A sum of squares for the XY model on a graph of five sites and five bonds

Each site has a spin ½ with Pauli matrices X, Y, Z, and a string is a product of these. Enclose the lowest eigenvalue E₀ of
  (a) H = −X₁X₂ − X₁X₃ − X₂X₄ − X₃X₄ − X₄X₅ − Y₁Y₂ − Y₁Y₃ − Y₂Y₄ − Y₃Y₄ − Y₄Y₅
  (b) H = 3X₁X₂ + 3X₁X₃ + X₂X₄ + X₃X₄ + 3X₄X₅ + Y₁Y₂ + Y₁Y₃ + 2Y₂Y₄ + 2Y₃Y₄ + 2Y₄Y₅

Bounds are rounded outwards (lower ones down, upper ones up). Unless stated otherwise, percentages come from the rounded numbers as printed.

(a) Giving each term its own lowest eigenvalue, E₀ ≥ −10. The aim is to write the energy as a constant plus squares A†A, whose means cannot be negative. H is unchanged by the site permutation (2 3). Average the ground state over the group that this generates, and write ≃ between operators that then have equal means. Then H ≃ −2X₁X₂ − 2X₂X₄ − X₄X₅ − 2Y₁Y₂ − 2Y₂Y₄ − Y₄Y₅. In A†A, two strings with real coefficients leave a cross term only if they commute, and a relative factor i reverses that. Take
  A₁ = 2 − 3Y₃Y₄ − iZ₁Y₂X₃ − 2iY₃Z₄X₅
    A₁†A₁ = 18 − 12Y₃Y₄ + 6Z₁Y₂Z₃Y₄ − 12X₄X₅ ≃ 18 − 12Y₂Y₄ + 6Z₁Y₂Z₃Y₄ − 12X₄X₅
  A₂ = 2 − 2X₁X₂ − Y₁Y₃ + iX₁Z₂Y₄ − iX₃Z₄Y₅
    A₂†A₂ = 11 − 8X₁X₂ − 4Y₁Y₃ − 4Y₂Y₄ − 2Z₁Z₂Y₃Y₄ + 2Y₁Z₃Z₄Y₅ ≃ 11 − 8X₁X₂ − 4Y₁Y₂ − 4Y₂Y₄ − 2Z₁Y₂Z₃Y₄ + 2Y₁Z₂Z₄Y₅
  A₃ = 2X₃ − 2X₄ − iY₁Z₃ + iZ₄Y₅
    A₃†A₃ = 10 − 8X₃X₄ − 4Y₁Y₃ − 4Y₄Y₅ − 2Y₁Z₃Z₄Y₅ ≃ 10 − 8X₂X₄ − 4Y₁Y₂ − 4Y₄Y₅ − 2Y₁Z₂Z₄Y₅
Let W = A₁†A₁ + 3A₂†A₂ + 3A₃†A₃, and compare it with the energy term by term:
operator | coefficient in W | in 12H
X₁X₂ | 3·(−8) = −24 | −24
X₂X₄ | 3·(−8) = −24 | −24
X₄X₅ | −12 | −12
Y₁Y₂ | 3·(−4) + 3·(−4) = −24 | −24
Y₂Y₄ | −12 + 3·(−4) = −24 | −24
Y₄Y₅ | 3·(−4) = −12 | −12
Z₁Y₂Z₃Y₄ | 6 + 3·(−2) = 0 | 0
Y₁Z₂Z₄Y₅ | 3·2 + 3·(−2) = 0 | 0
1 | 18 + 3·11 + 3·10 = 81 | 0
So 12H ≃ W − 81. As ⟨W⟩ ≥ 0, E₀ ≥ −27/4 = −6.75.

For an upper bound, start from the uniform mixture with X₁X₂ = Y₁Y₂ = X₄X₅ = Y₄Y₅ = 1. With c = cos θ and s = sin θ, U = exp(iθG/2) has U†PU = cP + i·sPG if P anticommutes with G. Apply U in turn for
  G = Z₁Y₂X₃, c₁ = 21/29, s₁ = 20/29
  G = X₃Z₄Y₅, c₂ = 3/5, s₂ = 4/5
  G = Z₁X₂Y₃, c₃ = 15/17, s₃ = −8/17
  G = Y₃Z₄X₅, c₄ = 15/17, s₄ = −8/17
Only products of the fixed strings have nonzero means in the starting state, so ⟨X₁X₂⟩ = c₃ = 15/17, ⟨X₁X₃⟩ = s₁c₄ = 300/493, ⟨X₂X₄⟩ = s₁s₂c₄ = 240/493, ⟨X₃X₄⟩ = s₂c₃ = 12/17, ⟨X₄X₅⟩ = c₄ = 15/17, ⟨Y₁Y₂⟩ = c₁ = 21/29, ⟨Y₁Y₃⟩ = −s₃ = 8/17, ⟨Y₂Y₄⟩ = c₁s₃s₄ = 1344/8381, ⟨Y₃Y₄⟩ = −s₄ = 8/17, ⟨Y₄Y₅⟩ = c₂ = 3/5. This gives ⟨H⟩ = −15/17 − 300/493 − 240/493 − 12/17 − 15/17 − 21/29 − 8/17 − 1344/8381 − 8/17 − 3/5 ≤ −5.9916.

Hence −6.75 ≤ E₀ ≤ −5.9916, a gap of 13% of the trial energy's depth below the spectrum's mean (at 0). Numerically (uncertified) E₀ ≈ −6.4225, so the upper bound has 57% of the slack. Of the unrounded lower bound's slack in the ground state, in shares rounded to add up, the squares in turn hold 13%, 71%, 16%.

(b) Term by term, E₀ ≥ −19. Average as before. Then H ≃ 6X₁X₂ + 2X₂X₄ + 3X₄X₅ + 2Y₁Y₂ + 4Y₂Y₄ + 2Y₄Y₅. Take
  A₁ = 10Y₂Y₄ − 9iY₂Z₄X₅ − 2Z₁Z₃ + 6Y₂Y₃
    A₁†A₁ = 221 + 180X₄X₅ − 40Z₁Y₂Z₃Y₄ + 120Y₃Y₄ ≃ 221 + 180X₄X₅ − 40Z₁Y₂Z₃Y₄ + 120Y₂Y₄
  A₂ = 3 + 2X₂X₄ + 2Y₄Y₅
    A₂² = 17 + 12X₂X₄ + 12Y₄Y₅
  A₃ = 3X₁ + 3X₂ + iZ₁Y₃ + iZ₂Y₄
    A₃†A₃ = 20 + 18X₁X₂ + 6Y₁Y₃ + 6Y₂Y₄ + 2Z₁Z₂Y₃Y₄ ≃ 20 + 18X₁X₂ + 6Y₁Y₂ + 6Y₂Y₄ + 2Z₁Y₂Z₃Y₄
Let W = A₁†A₁ + 10A₂² + 20A₃†A₃:
operator | in W | in 60H
X₁X₂ | 20·18 = 360 | 360
X₂X₄ | 10·12 = 120 | 120
X₄X₅ | 180 | 180
Y₁Y₂ | 20·6 = 120 | 120
Y₂Y₄ | 120 + 20·6 = 240 | 240
Y₄Y₅ | 10·12 = 120 | 120
Z₁Y₂Z₃Y₄ | −40 + 20·2 = 0 | 0
1 | 221 + 10·17 + 20·20 = 791 | 0
So 60H ≃ W − 791. Thus E₀ ≥ −791/60 ≥ −13.1834.

For an upper bound, start from the uniform mixture with X₁X₂ = X₁X₃ = X₄X₅ = Y₄Y₅ = −1. Apply U in turn for
  G = X₂Z₄Y₅, c₁ = 21/29, s₁ = 20/29
  G = X₁Z₂Y₄, c₂ = 24/25, s₂ = −7/25
  G = X₁Z₃Y₄, c₃ = 24/25, s₃ = −7/25
  G = Z₁X₂Y₃, c₄ = 24/25, s₄ = −7/25
Then ⟨X₁X₂⟩ = −c₂c₄ = −576/625, ⟨X₁X₃⟩ = −c₃ = −24/25, ⟨X₂X₄⟩ = −s₁c₃ = −96/145, ⟨X₃X₄⟩ = −s₁c₂c₄ = −2304/3625, ⟨X₄X₅⟩ = −c₂c₃ = −576/625, ⟨Y₁Y₂⟩ = 0, ⟨Y₁Y₃⟩ = c₂s₄ = −168/625, ⟨Y₂Y₄⟩ = s₂c₄ = −168/625, ⟨Y₃Y₄⟩ = s₃ = −7/25, ⟨Y₄Y₅⟩ = −c₁ = −21/29. This gives ⟨H⟩ = 3·(−576/625) + 3·(−24/25) − 96/145 − 2304/3625 + 3·(−576/625) − 168/625 + 2·(−168/625) + 2·(−7/25) + 2·(−21/29) ≤ −12.5219.

Hence −13.1834 ≤ E₀ ≤ −12.5219, a gap of 5.3% of the trial energy's depth below the spectrum's mean (at 0). Numerically E₀ ≈ −12.8412, so the lower bound has 52% of the slack. The squares hold 56%, 37%, 7%.